Proving Temple's hypothesis for ¹A₁, ³A₁ and ³B₂ in LiHe₂H⁶⁺ (T shape, R = 1.25 bohr)

Two electrons move in the continuum around fixed nuclei: He(1), He(2) and Li are each a distance R from H, with He(1) and He(2) opposite and Li at right angles to them, where R = 1.25. In atomic units Ĥ = h₁ + h₂ + 1/r₁₂, with h = −∇²/2 − 1/r_H − 2/r_He(1) − 2/r_He(2) − 3/r_Li. Energies omit the nuclear repulsion, 2·2/1.25 + 3/1.25 + 2·6/1.7678 + 4/2.5 ≈ 13.988. The point group is C2v, with H at (0, 0, −0.47), He(1) at (0, 1.25, −0.47), He(2) at (0, −1.25, −0.47) and Li at (0, 0, 0.78). In each of the sectors ¹A₁ (totally symmetric), ³A₁ and ³B₂ (transforming like y), the levels are E₀ ≤ E₁ ≤ …, with each multiplet counted once. How much repulsion must a bound on E₁ keep for Temple's inequality to bound E₀?

Bounds are rounded outwards (lower ones and ρ down, upper ones up). Gaps and widths come from the printed numbers, and the gaps are rounded up.

For a normalized ψ of K symmetrized correlated Gaussians, λ = ⟨Ĥ⟩ is an upper bound and r = (Ĥ − λ)ψ is the residual. If λ < ρ ≤ E₁, then (Ĥ − E₀)(Ĥ − ρ) ≥ 0, which gives Temple's E₀ ≥ λ − ‖r‖²/(ρ − λ). Even with half its kinetic energy, h is certified to stay above −14. So with T the electrons' kinetic energy and any s > 0, Ĥ + c ≥ (T + s)/2 for c = 28 + s/2. Dividing the product by Ĥ + c discounts the residual's short wavelengths, and gives the weighted bound E₀ ≥ λ − μ(ρ + c)/(ρ − λ) for a certified μ ≥ 2⟨r|(T + s)⁻¹|r⟩. Both norms are rounded up far enough to cover the rounding of λ.

The states of h below −1.51 are counted by the eigenvalues above 1 of its Birman–Schwinger kernel. Expanding that in 2024 Sturmians, with a bound on the rest, shows that eigenvalue number 29 is at most 0.971, so there are only 28: 12×a₁ + 7×b₂ + 6×b₁ + 3×a₂. Gaussian orbitals |i⟩ approximate those, and 2×b₁ + 5×a₁ + 3×b₂ + a₂ more, marked °, allow for correlation. Bounds on their residuals prove h ≥ Σ eᵢ|i⟩⟨i| − 1.51(1 − P), where P projects on all 39. These are the main ones used below, with their radius about the centre of charge, their mean inverse distance from each kind of centre (which shows where they sit) and their e:

orbital | √⟨r²⟩ | ⟨1/r_H⟩ | ⟨1/r_He(1)⟩ | ⟨1/r_Li⟩ | e
1a₁ | 0.906 | 0.89 | 0.60 | 2.87 | −7.654
2a₁ | 1.20 | 1.24 | 1.04 | 0.95 | −5.658
1b₂ | 1.39 | 0.85 | 1.25 | 0.65 | −5.304
3a₁ | 1.44 | 1.22 | 0.99 | 0.72 | −4.047
2b₂ | 1.6 | 0.65 | 0.69 | 0.91 | −3.456
4a₁ | 1.7 | 0.81 | 0.64 | 0.79 | −3.218
5a₁ | 1.9 | 0.55 | 0.52 | 0.87 | −3.138
3b₂ | 2.4 | 0.57 | 0.57 | 0.50 | −2.571
8a₁ | 2.8 | 0.51 | 0.45 | 0.44 | −2.034
9a₁ | 2.9 | 0.50 | 0.42 | 0.49 | −1.894
6b₂ | 3.0 | 0.41 | 0.41 | 0.46 | −1.864
14a₁° | 2.2 | 1.12 | 0.64 | 0.75 | −1.015
15a₁° | 2.1 | 1.01 | 0.78 | 1.31 | −0.807

Without repulsion a configuration has its bare energy, the sum of its e. A state with an electron outside P is only known to lie above −7.654 − 1.51 = −9.164, a ceiling on every bound from these orbitals. Bazley's projection restores part of the repulsion: by Cauchy–Schwarz, 1/r₁₂ is at least the operator that is (Q r₁₂ Q)⁻¹ on a set Q of configurations and 0 elsewhere, so that replacement lowers every level. A bound is set either by an eigenvalue of the matrix inside Q or by something left outside. Q starts from the lowest two configurations. Each later step adds the lowest one outside if that holds the bound down, and otherwise the one that gains most at that step. The first few give a certificate: with their bare energies D on a diagonal and a rounded matrix M ≥ Q r₁₂ Q, completing squares in D + M⁻¹ − x leaves as many negative ones as there are eigenvalues below x. That is done with the exact M⁻¹ and shown rounded, without terms under 0.0005, and rounding M and x can leave it a little below the table's row for the same configurations. The conclusions use each table's last row, and not these short certificates. Each table also shows how far below λ the two bounds on E₀ fall with that ρ, rounded up.

¹A₁ has 17·18/2 (a₁⊗a₁) + 10·11/2 (b₂⊗b₂) + 8·9/2 (b₁⊗b₁) + 4·5/2 (a₂⊗a₂) = 254 configurations. With K = 256 (89 s), λ = −13.7268385, ‖r‖² = 0.347, s = 5, c = 30.5 and μ = 6.15×10⁻⁶.

added to Q | its bare energy | ρ set by | ρ | ρ − λ | Temple gap | weighted gap
nothing |  | 1a₁ 2a₁ | −13.312 | 0.4148385 | 0.837 | 0.0002549
(1a₁)² | −7.654 − 7.654 = −15.308 | 1a₁ 2a₁ | −13.312 | 0.4148385 | 0.837 | 0.0002549
1a₁ 2a₁ | −7.654 − 5.658 = −13.312 | Q's matrix | −12.553 | 1.1738385 | 0.296 | 0.0000941
1a₁ 4a₁ | −7.654 − 3.218 = −10.872 | Q's matrix | −12.525 | 1.2018385 | 0.289 | 0.0000920
1a₁ 3a₁ | −7.654 − 4.047 = −11.701 | Q's matrix | −12.508 | 1.2188385 | 0.285 | 0.0000908
1a₁ 9a₁ | −7.654 − 1.894 = −9.548 | Q's matrix | −12.502 | 1.2248385 | 0.284 | 0.0000904
1a₁ 15a₁° | −7.654 − 0.807 = −8.461 | Q's matrix | −12.492 | 1.2348385 | 0.282 | 0.0000897
all 254 |  | Q's matrix | −12.422 | 1.3048385 | 0.266 | 0.0000853

Dropping the repulsion already gives ρ > λ. For the first three, with x = −12.526:

rows of M | rows of M⁻¹, to four decimals | diagonal of D + M⁻¹ − x
0.780  −0.238  −0.039 | 1.3580  0.2376  0.0685 | −1.4240
−0.238  1.453  −0.322 | 0.2376  0.7568  0.1338 | −0.0292
−0.039  −0.322  1.890 | 0.0685  0.1338  0.5533 | 2.2073

The quadratic form is about 2.207(v₃ + 0.031v₁ + 0.061v₂)² − 1.426(v₁ − 0.164v₂)² + 0.0009v₂². Outside Q nothing is below 1a₁ 3a₁ at −11.701, so E₁ ≥ −12.526, against the table's −12.525.

³A₁ has 17·16/2 (a₁⊗a₁) + 10·9/2 (b₂⊗b₂) + 8·7/2 (b₁⊗b₁) + 4·3/2 (a₂⊗a₂) = 215 configurations. With K = 256 (80 s), λ = −12.625316, ‖r‖² = 0.327, s = 5, c = 30.5 and μ = 1.17×10⁻⁵.

added to Q | its bare energy | ρ set by | ρ | ρ − λ | Temple gap | weighted gap
nothing |  | 1a₁ 3a₁ | −11.701 | 0.924316 | 0.354 | 0.000238
1a₁ 2a₁ | −7.654 − 5.658 = −13.312 | 1a₁ 3a₁ | −11.701 | 0.924316 | 0.354 | 0.000238
1a₁ 3a₁ | −7.654 − 4.047 = −11.701 | Q's matrix | −11.098 | 1.527316 | 0.215 | 0.000149
1a₁ 8a₁ | −7.654 − 2.034 = −9.688 | Q's matrix | −11.089 | 1.536316 | 0.213 | 0.000148
1a₁ 14a₁° | −7.654 − 1.015 = −8.669 | Q's matrix | −11.079 | 1.546316 | 0.212 | 0.000147
3a₁ 5a₁ | −4.047 − 3.138 = −7.185 | Q's matrix | −11.076 | 1.549316 | 0.212 | 0.000147
1a₁ 9a₁ | −7.654 − 1.894 = −9.548 | Q's matrix | −11.074 | 1.551316 | 0.211 | 0.000147
all 215 |  | Q's matrix | −11.048 | 1.577316 | 0.208 | 0.000145

Dropping the repulsion already gives ρ > λ. For the first three, with x = −11.09:

rows of M | rows of M⁻¹, to four decimals | diagonal of D + M⁻¹ − x
1.613  −0.209  0.026 | 0.6300  0.0780  0.0024 | −1.5920
−0.209  1.697  −0.299 | 0.0780  0.6100  0.0634 | −0.0010
0.026  −0.299  2.847 | 0.0024  0.0634  0.3579 | 1.7599

The quadratic form is about 1.760(v₃ + 0.001v₁ + 0.036v₂)² − 1.592(v₁ − 0.049v₂)² + 0.0006v₂². Outside Q nothing is below 1a₁ 4a₁ at −10.872, so E₁ ≥ −11.09, against the table's −11.089.

³B₂ has 17·10 (a₁⊗b₂) + 8·4 (b₁⊗a₂) = 202 configurations. With K = 256 (91 s), λ = −12.3241751, ‖r‖² = 0.302, s = 5, c = 30.5 and μ = 7.65×10⁻⁶.

added to Q | its bare energy | ρ set by | ρ | ρ − λ | Temple gap | weighted gap
nothing |  | 1a₁ 2b₂ | −11.110 | 1.2141751 | 0.249 | 0.0001222
1a₁ 1b₂ | −7.654 − 5.304 = −12.958 | 1a₁ 2b₂ | −11.110 | 1.2141751 | 0.249 | 0.0001222
1a₁ 2b₂ | −7.654 − 3.456 = −11.110 | 2a₁ 1b₂ | −10.962 | 1.3621751 | 0.222 | 0.0001098
2a₁ 1b₂ | −5.658 − 5.304 = −10.962 | Q's matrix | −10.482 | 1.8421751 | 0.164 | 0.0000832
1b₂ 3a₁ | −5.304 − 4.047 = −9.351 | Q's matrix | −10.471 | 1.8531751 | 0.163 | 0.0000827
1a₁ 6b₂ | −7.654 − 1.864 = −9.518 | Q's matrix | −10.466 | 1.8581751 | 0.163 | 0.0000825
2a₁ 3b₂ | −5.658 − 2.571 = −8.229 | Q's matrix | −10.463 | 1.8611751 | 0.163 | 0.0000824
all 202 |  | Q's matrix | −10.442 | 1.8821751 | 0.161 | 0.0000816

Dropping the repulsion already gives ρ > λ. For the first three, with x = −10.482:

rows of M | rows of M⁻¹, to four decimals | diagonal of D + M⁻¹ − x
1.739  −0.221  −0.041 | 0.5860  0.0836  0.0136 | −1.8900
−0.221  1.556  −0.045 | 0.0836  0.6550  0.0161 | 0.0270
−0.041  −0.045  2.044 | 0.0136  0.0161  0.4899 | 0.0099

The quadratic form is about −1.890(v₁ − 0.044v₂ − 0.007v₃)² + 0.0307(v₂ + 0.544v₃)² + 0.0009v₃². Outside Q nothing is below 1a₁ 3b₂ at −10.225, so E₁ ≥ −10.482.

Below, E₀ is enclosed by λ and the smallest gap. Separate Ritz calculations bound E₁ from above. The width of E₀'s enclosure is given relative to the ionization energy (the ion's ground energy, from a separate trial function, less this level's upper bound: −7.650 + 13.726 = 6.076 for ¹A₁, −7.650 + 12.625 = 4.975 for ³A₁, −7.650 + 12.324 = 4.674 for ³B₂).

sector | leading configurations of E₀ → E₁ (uncertified) | E₀ | width | E₁ | E₁ − E₀
¹A₁ | (1a₁)² (91%) → 1a₁ 2a₁ (89%) | [−13.7269238, −13.7268385] | 0.0014% | [−12.422, −12.350] | [1.304, 1.377]
³A₁ | 1a₁ 2a₁ (99%) → 1a₁ 3a₁ (98%) | [−12.625461, −12.625316] | 0.0029% | [−11.048, −11.027] | [1.577, 1.599]
³B₂ | 1a₁ 1b₂ (over 99%) → 2a₁ 1b₂ (88%) | [−12.3242567, −12.3241751] | 0.0017% | [−10.442, −10.424] | [1.882, 1.901]

The second Ritz value of ψ's Gaussians, −11.017 in ³A₁ and −10.420 in ³B₂, is above E₁ and would be a false ρ. The lowest triplet is ³A₁, as the same methods give ³B₂ ≥ −12.3242567, ³B₁ ≥ −10.873 and ³A₂ ≥ −9.991.